Building a superpotential for the Morse potential, one function at a time

In the continuum in three dimensions, H = −∇² + V(r) (ħ = 1, mass ½), with V(r) = 80(12e^(−2r) − 2e^(−r)). Bound the lowest level E with ℓ = 0 and with ℓ = 1 by factorizing H. Errors are relative to the binding energy.

Bounds are rounded outwards (lower ones down, upper ones up). Errors come from the printed numbers, unless stated otherwise.

For ℓ = 0 and any φ(r), let A = d/dr − 1/r + φ. On reduced radial functions H = A†A + L, where L = V + φ′ + 2φ/r − φ², so E ≥ inf L (Barta), as A†A ≥ 0. If the solution of Au = 0 has a finite norm and energy, it gives the upper bound ⟨L⟩. Maximizing inf L is a convex problem. Of 27 candidate terms, each step adds the one that does best and can be rounded and proved in interval arithmetic, with near ties going to the shorter formula. A few of the others, picked by rank, are compared with it, using unrounded and uncertified optima. The tables give each step's bounds, L at a few radii, and the time to round and prove the lower bound. Errors are measured from the middle of the node count's interval.

1. Alone, r/√(100 + r²) leaves an error of 46%. Using r/(100 + r²) instead would make it about the same, and using r e^(−0.01r²) instead would make it about the same. With φ = 2r/√(100 + r²), L = 6/√(100 + r²) − 4r²/(100 + r²) − 160e^(−r) − 2r²/(100 + r²)^(3/2) + 960e^(−2r) ≥ −6.33, tightest at r ≈ 2.5. Here u = r exp(−2√(100 + r²)).
2. Adding r e^(−2r) removes 45% of the error. That gain would be 40% as large with r e^(−0.25r²), under 1% with e^(−2r) and under 1% with 1/(5 + r). With φ = 2.3r/√(100 + r²) − 51r e^(−2r), L = 6.9/√(100 + r²) − 5.29r²/(100 + r²) − 160e^(−r) − 2.3r²/(100 + r²)^(3/2) + 807e^(−2r) + 102r e^(−2r) + 234.6r²e^(−2r)/√(100 + r²) − 2601r²e^(−4r) ≥ −5.43, tightest at r ≈ 2.4. Here u = r exp(−2.3√(100 + r²) − 12.75e^(−2r) − 25.5r e^(−2r)).
3. Adding r e^(−0.01r²) removes 72% of the error. That gain would be 99% as large with r/(100 + r²), 79% with e^(−0.1r) and 54% with 1/r. With φ = r/√(100 + r²) − 64r e^(−2r) + 0.37r e^(−0.01r²), φ′ = 100/(100 + r²)^(3/2) + 64(2r − 1)e^(−2r) + 0.0074(50 − r²)e^(−0.01r²) and L ≥ −4.64, tightest at r ≈ 2.8.
4. Adding r e^(−0.25r²) removes 88% of the error. That gain would be 85% as large with e^(−2r). With φ = −2.08r/√(100 + r²) − 58r e^(−2r) + 0.7759r e^(−0.01r²) − 0.765r e^(−0.25r²), φ′ = −208/(100 + r²)^(3/2) + 58(2r − 1)e^(−2r) + 0.015518(50 − r²)e^(−0.01r²) + 0.3825(r² − 2)e^(−0.25r²) and L ≥ −4.372, tightest at r ≈ 2.7 and 5.9.
5. Adding a constant removes 97% of the error. That gain would be about as large with r/√(0.25 + r²). With φ = −2.36r/√(100 + r²) − 56.7r e^(−2r) + 0.736r e^(−0.01r²) − 1.0413r e^(−0.25r²) + 0.28415, φ′ = −236/(100 + r²)^(3/2) + 56.7(2r − 1)e^(−2r) + 0.01472(50 − r²)e^(−0.01r²) + 0.52065(r² − 2)e^(−0.25r²) and L ≥ −4.3358, tightest at r ≈ 2.0, 2.6 and 3.4.

A validated node count gives −4.33468 < E < −4.33467.
step | lower | error | upper | error | L(2) | L(2.3) | L(2.8) | L(3.4) | L(4) | time
1 | −6.33 | 46% | 10.2 | 335% | −3.64 | −6.02 | −5.91 | −4.14 | −2.63 | 40 ms
2 | −5.43 | 25% | −3.78 | 13% | −4.48 | −5.35 | −5.05 | −3.72 | −2.53 | 70 ms
3 | −4.64 | 7.0% | −4.320 | 0.34% | −3.64 | −4.26 | −4.63 | −4.25 | −3.78 | 0.1 s
4 | −4.372 | 0.86% | u ∉ L² | – | −4.291 | −4.340 | −4.367 | −4.296 | −4.244 | 0.2 s
5 | −4.3358 | 0.026% | u ∉ L² | – | −4.3357 | −4.3353 | −4.3356 | −4.3358 | −4.3339 | 0.4 s

Refitting without one term multiplies the final unrounded error by 6.4 (r/√(100 + r²)), 440 (r e^(−2r)), 24 (r e^(−0.01r²)), 270 (r e^(−0.25r²)) and 33 (a constant). At step 5 the dual optimum (uncertified), the lowest-energy distribution that these terms can't rule out, puts probabilities 0.129, 0.540, 0.318 and 0.013 at r ≈ 1.97, 2.64, 3.40 and 5.06. Its ⟨r⟩ ≈ 2.83 and ⟨V⟩ ≈ −5.37 compare with the true 2.82 and −5.38.

For ℓ = 1, L = V + φ′ + 4φ/r − φ².

1. Alone, r/(100 + r²) leaves an error of 41%. Using r e^(−0.01r²) instead would make it about the same, and using r/√(25 + r²) instead would make it about the same. With φ = 40r/(100 + r²), L = 200/(100 + r²) − 160e^(−r) − 1680r²/(100 + r²)² + 960e^(−2r) ≥ −5.73, tightest at r ≈ 2.5. Here u = r² (100 + r²)⁻²⁰.
2. Adding r e^(−0.25r²) removes 31% of the error. That gain would be 74% as large with r e^(−r). With φ = 49r/(100 + r²) − r e^(−0.25r²), L = 245/(100 + r²) − 160e^(−r) − 2499r²/(100 + r²)² − 5e^(−0.25r²) + 0.5r²e^(−0.25r²) + 960e^(−2r) + 98r²e^(−0.25r²)/(100 + r²) − r²e^(−0.5r²) ≥ −5.21, tightest at r ≈ 2.5. Here u = r² (100 + r²)^(−49/2) exp(−2e^(−0.25r²)).
3. Adding r/(25 + r²) removes 74% of the error. That gain would be 99.6% as large with r e^(−0.5r). With φ = −127r/(100 + r²) − 3.6r e^(−0.25r²) + 66.6r/(25 + r²), φ′ = 127(10 + r)(r − 10)/(100 + r²)² + 1.8(r² − 2)e^(−0.25r²) − 66.6(5 + r)(r − 5)/(25 + r²)² and L ≥ −4.36, tightest at r ≈ 2.4 and 3.6.

A validated node count gives −4.060 < E < −4.059.
step | lower | error | upper | error | L(2) | L(2.3) | L(2.8) | L(3.4) | L(4) | time
1 | −5.73 | 41% | 2.83 | 170% | −2.77 | −5.29 | −5.46 | −4.04 | −2.88 | 30 ms
2 | −5.21 | 28% | −2.47 | 39% | −2.90 | −4.95 | −4.90 | −3.82 | −3.17 | 50 ms
3 | −4.36 | 7.4% | u ∉ L² | – | −3.45 | −4.34 | −4.20 | −4.31 | −4.17 | 0.1 s

At step 3 the dual optimum (uncertified), the lowest-energy distribution that these terms can't rule out, puts probabilities 0.6316, 0.3637 and 0.0047 at r ≈ 2.36, 3.56 and 17.8. Its ⟨r⟩ ≈ 2.87 and ⟨V⟩ ≈ −5.51 compare with the true 2.85 and −5.35.

These factorizations alone put the excitation energy below 1.9.